A one-dimensional cluster A₃BC with contact forces

The real line holds three bosons A of mass 1, one particle B of mass 1 and one particle C of mass 5. H = Σpᵢ²/2mᵢ + Σgᵢⱼδ(xᵢ − xⱼ) over ten pairs (ħ = 1), where g(AA) = −2, g(AB) = −1, g(AC) = −4 and g(BC) = −1. Is A₃BC stable, and where is the bottom E of its spectrum?

Decimal bounds, including those on the margin of stability, are rounded outwards (lower ones down, upper ones up). Percentages come from the printed bounds.

A pair of reduced mass μ has the cusp exp(−κ|x|), with κ = −μg: κ(AA) = 2 × 1/2 = 1, κ(AB) = 1 × 1/2 = 1/2, κ(AC) = 4 × 5/6 = 10/3 and κ(BC) = 1 × 5/6 = 5/6. So A₂ is bound at −½ × 1 × 2 = −1, AB is bound at −½ × 1/2 × 1 = −1/4, AC is bound at −½ × 10/3 × 4 = −20/3 and BC is bound at −½ × 5/6 × 1 = −5/12.

Hall–Post: the internal kinetic energy is the sum of the pairs' relative ones with weights (mᵢ + mⱼ)/9, and each weight divides that pair's energy. That gives E ≥ −3 × 1/(2/9) − 3 × (1/4)/(2/9) − 3 × (20/3)/(2/3) − (5/12)/(2/3) = −95/2 = −47.5000.

Barta: E is at least the least Hψ/ψ of any positive ψ. The product ψ of the ten cusps cancels every δ, and decays in each gap at the rate a = Σκ of the pairs spanning it. With vᵢ = −∂ᵢ ln ψ/mᵢ, the ten orderings up to reflection have
ordering | a | v | Hψ/ψ = −Σ½mv² | probability
AAABC | 35/6, 29/3, 23/2, 65/6 | −35/6, −23/6, −11/6, 2/3, 13/6 | −38 | 0.0287
AAACB | 35/6, 29/3, 23/2, 7/3 | −35/6, −23/6, −11/6, 11/6, 7/3 | −223/6 | 0.1331
AABAC | 35/6, 29/3, 10, 65/6 | −35/6, −23/6, −1/3, −5/6, 13/6 | −73/2 | 0.0330
AABCA | 35/6, 29/3, 10, 35/6 | −35/6, −23/6, −1/3, 5/6, 35/6 | −259/6 | 0.0612
AACAB | 35/6, 29/3, 43/6, 7/3 | −35/6, −23/6, 1/2, 29/6, 7/3 | −709/18 | 0.2137
AACBA | 35/6, 29/3, 43/6, 35/6 | −35/6, −23/6, 1/2, 4/3, 35/6 | −386/9 | 0.0855
ABAAC | 35/6, 43/6, 10, 65/6 | −35/6, −4/3, −17/6, −5/6, 13/6 | −34 | 0.0445
ABACA | 35/6, 43/6, 10, 35/6 | −35/6, −4/3, −17/6, 5/6, 35/6 | −122/3 | 0.0826
ACAAB | 35/6, 10, 43/6, 7/3 | −35/6, −5/6, 17/6, 29/6, 7/3 | −223/6 | 0.2065
BAAAC | 7/3, 43/6, 10, 65/6 | −7/3, −29/6, −17/6, −5/6, 13/6 | −61/2 | 0.1112
The least value, in AABCA, proves E ≥ −259/6 ≥ −43.1667. The probabilities go as 1/Πa, and averaging with their unrounded values gives E ≤ −149201/3936 ≤ −37.9067.

The v need not be a gradient. Squaring ∂ᵢ + mᵢvᵢ proves E ≥ −max Σ½mv² whenever the separation speeds of two neighbours, before and after their exchange, add up to at least −2g: 4 for AA, 2 for AB, 8 for AC and 2 for BC. The optimum rounds to this, with v reversed and negated in mirror images.
ordering | v | Σ½mv²
AAABC | −5.85, −3.85, −1.85, 0.83, 2.15 | 38.13445
AAACB | −5.88, −3.88, −1.88, 1.83, 2.51 | 38.1039
AABAC | −5.81, −3.81, −0.55, −1.23, 2.28 | 38.0398
AABCA | −5.61, −3.61, −0.28, 0.83, 5.32 | 38.16475
AACAB | −5.69, −3.69, 0.4, 4.69, 2.73 | 38.1206
AACBA | −5.61, −3.61, 0.5, 1.39, 5.35 | 38.1544
ABAAC | −5.8, −1.86, −3.12, −1.12, 2.38 | 38.2052
ABACA | −5.56, −1.62, −2.95, 0.94, 5.44 | 38.12605
ACAAB | −5.51, −1.04, 2.87, 4.87, 2.93 | 38.1534
BAAAC | −3.13, −5.07, −3.07, −1.07, 2.46 | 38.1648
In AACAB, for instance, AA has 2 × 2 = 4, AC has 4.09 + 3.91 = 8 with ACAAB, CA has 4.29 + 3.71 = 8 with AAACB and AB has −1.96 + 3.96 = 2 with AACBA. Hence E ≥ −38.2052.

For an upper bound, let the rate in a gap depend freely on the two groups that it separates: a = 5.7 for A–A₂BC, 2.7 for B–A₃C, 11.4 for C–A₃B, 9.5 for A₂–ABC, 7.4 for AB–A₂C, 10.3 for AC–A₂B and 11.6 for BC–A₃.
ordering | probability | v | Σ½mv² | contacts Σga
AAABC | 0.0314 | −5.7, −3.8, −2.1, 0.2, 2.28 | 38.69 | −11.4 − 19 − 11.6 − 11.4 = −53.4
AAACB | 0.1326 | −5.7, −3.8, −2.1, 1.78, 2.7 | 37.24 | −11.4 − 19 − 46.4 − 2.7 = −79.5
AABAC | 0.0354 | −5.7, −3.8, −0.8, −1.1, 2.28 | 37.39 | −11.4 − 9.5 − 10.3 − 45.6 = −76.8
AABCA | 0.0707 | −5.7, −3.8, −0.8, 0.92, 5.7 | 42.15 | −11.4 − 9.5 − 10.3 − 22.8 = −54
AACAB | 0.2078 | −5.7, −3.8, 0.42, 4.7, 2.7 | 38.60 | −11.4 − 38 − 29.6 − 2.7 = −81.7
AACBA | 0.0984 | −5.7, −3.8, 0.42, 1.7, 5.7 | 41.60 | −11.4 − 38 − 7.4 − 5.7 = −62.5
ABAAC | 0.0454 | −5.7, −1.7, −2.9, −1.1, 2.28 | 35.50 | −5.7 − 7.4 − 20.6 − 45.6 = −79.3
ABACA | 0.0908 | −5.7, −1.7, −2.9, 0.92, 5.7 | 40.26 | −5.7 − 7.4 − 41.2 − 22.8 = −77.1
ACAAB | 0.1917 | −5.7, −0.92, 2.9, 4.7, 2.7 | 37.26 | −22.8 − 41.2 − 14.8 − 2.7 = −81.5
BAAAC | 0.0958 | −2.7, −4.7, −2.9, −1.1, 2.28 | 32.50 | −2.7 − 14.8 − 20.6 − 45.6 = −83.7
The unrounded entries give E ≤ −38.0335, and sums of 3, 8 and 24 such functions, with identical particles told apart and then symmetrized, give −38.0599, −38.0679 and −38.0760 (3.1 s).

Against E ≤ −38.0760, relative gaps are 25% for Hall–Post, 13% for Barta and 0.16% for the unrounded v, whose bound is −38.1369 (40 ms). Uncertified, the optimum's multipliers (and the trial state) give probability 0.209 (0.209) to AACAB, 0.184 (0.189) to ACAAB and 0.133 (0.134) to AAACB, the trial state's three likeliest orderings, while ⟨δ⟩ is 2.84 (2.82) for AA, 1.84 (1.82) for AB, 4.30 (4.30) for AC and 2.11 (2.14) for BC.

The same bound on the fragments gives thresholds of at least −33.6157 for B + A₃C, at least −20.2912 for A + A₂BC, at least −17.7895 for AB + A₂C, at least −9.0449 for A₂ + ABC, at least −8.5499 for AC + A₂B, at least −5.8985 for C + A₃B and −53/12 for BC + A₃. So A₃BC is stable, by at least 4.4603, or about 12% of |E|.